Lehmann's bounds on two ¹A₁′ levels of LiHe₃⁷⁺ (centred triangle, R = 1 bohr)

Two electrons move in the continuum around fixed nuclei: He(1), He(2) and He(3) form an equilateral triangle, at a distance R from Li at its centre, where R = 1. In atomic units Ĥ = h₁ + h₂ + 1/r₁₂, with h = −∇²/2 − 3/r_Li − 2/r_He(1) − 2/r_He(2) − 2/r_He(3). Energies omit the nuclear repulsion, 3·6/1 + 3·4/1.732 ≈ 24.928. The point group is D3h, with Li at (0, 0, 0), He(1) at (1.00, 0, 0), He(2) at (−0.50, 0.87, 0) and He(3) at (−0.50, −0.87, 0). In the sector ¹A₁′ (totally symmetric), the levels are E₀ ≤ E₁ ≤ …, with each multiplet counted once. Enclose the lowest few together.

Energy bounds are rounded outwards (lower ones and ρ down, upper ones up), and certified gaps are rounded up. The height above E₀ and its percentage come from the printed bounds.

The states of h below −2.93 are counted by the eigenvalues above 1 of its Birman–Schwinger kernel. Expanding that in 1540 Sturmians, with a bound on the rest, shows that eigenvalue number 15 is at most 0.968, so there are only 14: 4×a₁′ + 3×e′ + 2×a₂″ + e″. Gaussian orbitals |i⟩ approximate those, and 2×a₁′ + 2×e′ + e″ + a₂″ more, marked °, allow for correlation. Bounds on their residuals prove h ≥ Σ eᵢ|i⟩⟨i| − 2.93(1 − P), where P projects on all 23. These are the main ones used below, with their radius about the centre of charge, their mean inverse distance from each kind of centre (which shows where they sit) and their e:

orbital | √⟨r²⟩ | ⟨1/r_Li⟩ | ⟨1/r_He(1)⟩ | e
1a₁′ | 0.569 | 2.99 | 1.02 | −10.535
1e′ | 1.06 | 1.13 | 1.20 | −7.012
2a₁′ | 1.21 | 1.49 | 1.10 | −6.001
3a₁′ | 1.6 | 0.78 | 0.72 | −3.858
4a₁′ | 2.3 | 0.69 | 0.56 | −3.068
5a₁′° | 1.3 | 2.03 | 1.05 | −2.345

Without repulsion a configuration has its bare energy, the sum of its e. A state with an electron outside P is only known to lie above −10.535 − 2.93 = −13.465, a ceiling on every bound from these orbitals. Bazley's projection restores part of the repulsion: by Cauchy–Schwarz, 1/r₁₂ is at least the operator that is (Q r₁₂ Q)⁻¹ on a set Q of configurations and 0 elsewhere, so that replacement lowers every level.

Alone in Q, a configuration is lifted by 1/⟨r₁₂⟩, which is less than its true ⟨1/r₁₂⟩, while the others stay at their bare energies. The lowest few are:

sector | configuration | bare | ⟨r₁₂⟩ | bare + 1/⟨r₁₂⟩ | ⟨1/r₁₂⟩
¹A₁′ | (1a₁′)² | −10.535 − 10.535 = −21.070 | 0.7227 | −19.69 | 1.88
¹A₁′ | 1a₁′ 2a₁′ | −10.535 − 6.001 = −16.536 | 1.197 | −15.70 | 1.29
¹A₁′ | 1a₁′ 3a₁′ | −10.535 − 3.858 = −14.393 | 1.565 | −13.75 | 0.773
¹A₁′ | (1e′)² | −7.012 − 7.012 = −14.024 | 1.208 | −13.20 | 1.24
¹A₁′ | 1a₁′ 4a₁′ | −10.535 − 3.068 = −13.603 | 2.176 | −13.14 | 0.623
¹A₁′ | 1a₁′ 5a₁′° | −10.535 − 2.345 = −12.880 | 1.236 | −12.07 | 1.35
¹A₁′ | (2a₁′)² | −6.001 − 6.001 = −12.002 | 1.560 | −11.36 | 0.893

That projection supplies a ρ ≤ Eₙ. Take the lowest n Ritz functions ψ of K correlated Gaussians, with upper bounds λ and residuals r = (Ĥ − λ)ψ. If their matrix of (Ĥ − x)(Ĥ − ρ) has k negative eigenvalues, then at least k levels lie between x and ρ, so Eₙ₋ₖ > x. That is Lehmann's bound. Even with half its kinetic energy, h is certified to stay above −16.2. So with T the electrons' kinetic energy and any s > 0, Ĥ + c ≥ (T + s)/2 for c = 32.4 + s/2. Dividing the product by Ĥ + c gives a weighted bound, in which (ρ + c)μ takes the place of ‖r‖² when x is near λ, for a certified μ ≥ 2⟨r|(T + s)⁻¹|r⟩. For comparison, "one by one" estimates the gap from applying that to single functions from the top down, each taking as its ρ the better of the result for the level above and Bazley's bound on it.

¹A₁′ has 6·7/2 (a₁′⊗a₁′) + 5·6/2 (e′⊗e′) + 3·4/2 (a₂″⊗a₂″) + 2·3/2 (e″⊗e″) = 45 configurations. With Q made from the lowest orbitals:

orbitals | size of Q | E₀ ≥ | E₁ ≥ | E₂ ≥
1 | 1 | −19.687 | −16.536 | −14.393
3 | 2 | −19.663 | −16.536 | −14.393
4 | 4 | −19.579 | −15.573 | −14.393
5 | 5 | −19.573 | −15.573 | −14.393
8 | 10 | −19.568 | −15.571 | −13.744
14 | 20 | −19.546 | −15.536 | −13.742
19 | 31 | −19.511 | −15.503 | −13.722
23 | 45 | −19.453 | −15.418 | −13.718

Take n = 2, ρ = −13.718, s = 10 and c = 37.4. In brackets is each Ritz value's gap to its weighted lower bound, with both rounded outwards:

K | λ₀ | λ₁ | seconds
8 | −19.268 (0.521) | −15.189 (2.765) | 0.8
16 | −19.315 (0.140) | −15.277 (0.847) | 2.0
32 | −19.327 (0.027) | −15.301 (0.165) | 4.3
64 | −19.3297 (0.0032) | −15.306 (0.020) | 14
128 | −19.33001 (0.00030) | −15.3067 (0.0020) | 53
256 | −19.330033 (0.000034) | −15.30678 (0.00025) | 260

At K = 256, the certified gaps compare with the estimates from the matrix's diagonal alone:

level | ‖r‖²/(ρ − λ) | unweighted gap | μ(ρ + c)/(ρ − λ) | weighted gap | one by one
E₀ | 0.562/5.612033 ≈ 0.10 | 0.11 | 7.74×10⁻⁶·23.682/5.612033 ≈ 3.3×10⁻⁵ | 0.000034 | 4.3×10⁻⁵
E₁ | 0.549/1.58878 ≈ 0.35 | 0.35 | 1.67×10⁻⁵·23.682/1.58878 ≈ 0.00025 | 0.00025 | 0.00025

level | leading configurations (uncertified) | best enclosure | height above E₀
E₀ | (1a₁′)² 97% | [−19.330067, −19.330033] | —
E₁ | 1a₁′ 2a₁′ 95% | [−15.30703, −15.30678] | [4.023003, 4.023287] (±0.0035%)